20 particles with the Coulomb repulsion 1/r in a periodic 3D cell

20 identical classical particles lie in a periodic cell of volume 20, which is the primitive cell of a bcc lattice. They and their images interact by v(r) = 1/r, in a uniform neutralizing background. Enclose e₀, the least value of the energy per particle e.

Bounds are rounded outwards (lower ones down, upper ones up). Gaps come from the printed bounds.

The edges are 2.962, 2.962, 2.962, and the wave exp(2πik·x) with indices (n₁ n₂ n₃) has k² = q/5.848, where q = n₁² + n₂² + n₃² + n₁n₂ + n₁n₃ + n₂n₃. Take Ewald's split v = s + w with s = erfc(√π r)/r, and let a hat denote the Fourier transform. Then e = b + ½ Σ s(r) + ½ Σ m ŵ(k). The first sum is over a particle's partners and images, averaged over particles, and the second over k ≠ 0, with m = |Σ exp(2πik·x)|²/400. The constant is b = [−ŝ(0) − w(0)]/2 = −1.5. Both sums are nonnegative, and a particle's own images give 1.53×10⁻¹³, so e₀ ≥ −1.5000.

A Bravais lattice fits if its reciprocal basis has integer indices with determinant ±20. The best found are:
basis | q | first three r (partners) | ½ Σ s | ½ Σ m ŵ | e, at most
(1 0 2) (3 −2 0) (2 1 −3) | 7, 7, 7 | 1.081 (4), 1.147 (8), 1.529 (4) | 0.0267 | 0.0297 | −1.4436
(3 −1 −1) (1 −3 1) (1 0 2) | 6, 6, 7 | 0.967 (2), 1.054 (2), 1.108 (2) | 0.0332 | 0.0365 | −1.4303
(1 2 −2) (1 0 2) (3 −2 0) | 5, 7, 7 | 1.012 (4), 1.081 (4), 1.481 (8) | 0.0353 | 0.0422 | −1.4225
(2 1 −2) (1 −3 0) (1 0 2) | 5, 7, 7 | 0.979 (2), 1.008 (2), 1.118 (2) | 0.03572 | 0.04195 | −1.4223
None of 304 numerical descents beats the first.

Following Delsarte and Yudin, move a function g(x) = Σ g_k cos(2πk·x)/20 from the first sum to the second. Both stay nonnegative if g lies below s summed over images and g_k ≥ −ŵ(k), and the bound rises by [g₀ − g(0)]/2. Linear programs find g, and Taylor bounds on boxes prove the inequality. Gaps are relative to the 0.0564 between b and the upper bound. Unused waves have g_k = 0, so their ½ Σ m ŵ is dropped, which is listed for the best trial on the same scale. The relaxed (dual) optimum can give an unused wave an impossible m ≤ −0.002, and the first with k² < 5.5 is named.
q up to | waves | lower bound | gap | dropped | violated | seconds
2 | 18 | −1.4902 | 83% | 53% | m(2 0 −1) = −0.22 | 0.2
4 | 54 | −1.4764 | 58% | 53% | m(2 1 −1) = −0.097 | 0.1
7 | 134 | −1.4563 | 23% | 8.7% | m(3 1 −1) = −0.059 | 0.3
13 | 320 | −1.4462 | 4.6% | under 0.1% | m(4 1 −2) = −0.085 | 0.6
21 | 602 | −1.4454 | 3.2% | under 0.1% | m(6 −1 −1) = −0.12 | 1.2
28 | 934 | −1.4453 | 3.0% | under 0.1% | – | 1.7
So −1.4453 ≤ e₀ ≤ −1.4436.

Some waves of the best certificate, with m averaged over those related by symmetry (uncertified; 0 means zero within the solvers' tolerance):
indices | number | q | k | ŵ | ŵ + g_k | m, relaxed | m, trial
(1 0 0) | 12 | 1 | 0.414 | 1.09 | 1.11 | 0 | 0
(1 1 −1) | 6 | 2 | 0.585 | 0.318 | 0.317 | 0 | 0
(2 0 −1) | 24 | 3 | 0.716 | 0.124 | 0.112 | 0 | 0
(2 0 0) | 12 | 4 | 0.827 | 0.0543 | 0.0402 | 0 | 0
(2 1 −1) | 24 | 5 | 0.925 | 0.0254 | 0.0132 | 0 | 0
(3 −1 −1) | 8 | 6 | 1.013 | 0.0124 | 0.0029 | 0 | 0
(3 0 −1) | 48 | 7 | 1.094 | 0.00619 | 0 | 0.15 | 0.17
(2 2 −2) | 6 | 8 | 1.170 | 0.00316 | 0 | 0.16 | 0.33
(3 0 0) | 12 | 9 | 1.241 | 0.00164 | 0 | 0.19 | 0
(3 1 −2) | 24 | 9 | 1.241 | 0.00164 | 0 | 0.13 | 0
(3 1 −1) | 24 | 10 | 1.308 | 0.000865 | 0.00025 | 0 | 0.17
Over all waves, and from unrounded values, the trial's ½ Σ (ŵ + g_k) m is 37% of the gap, with 31% from (3 1 −1), and its pairs' s − g is the rest.

The infinite bcc crystal has e = −1.4442. That lies within the enclosure, so no frustration is proved.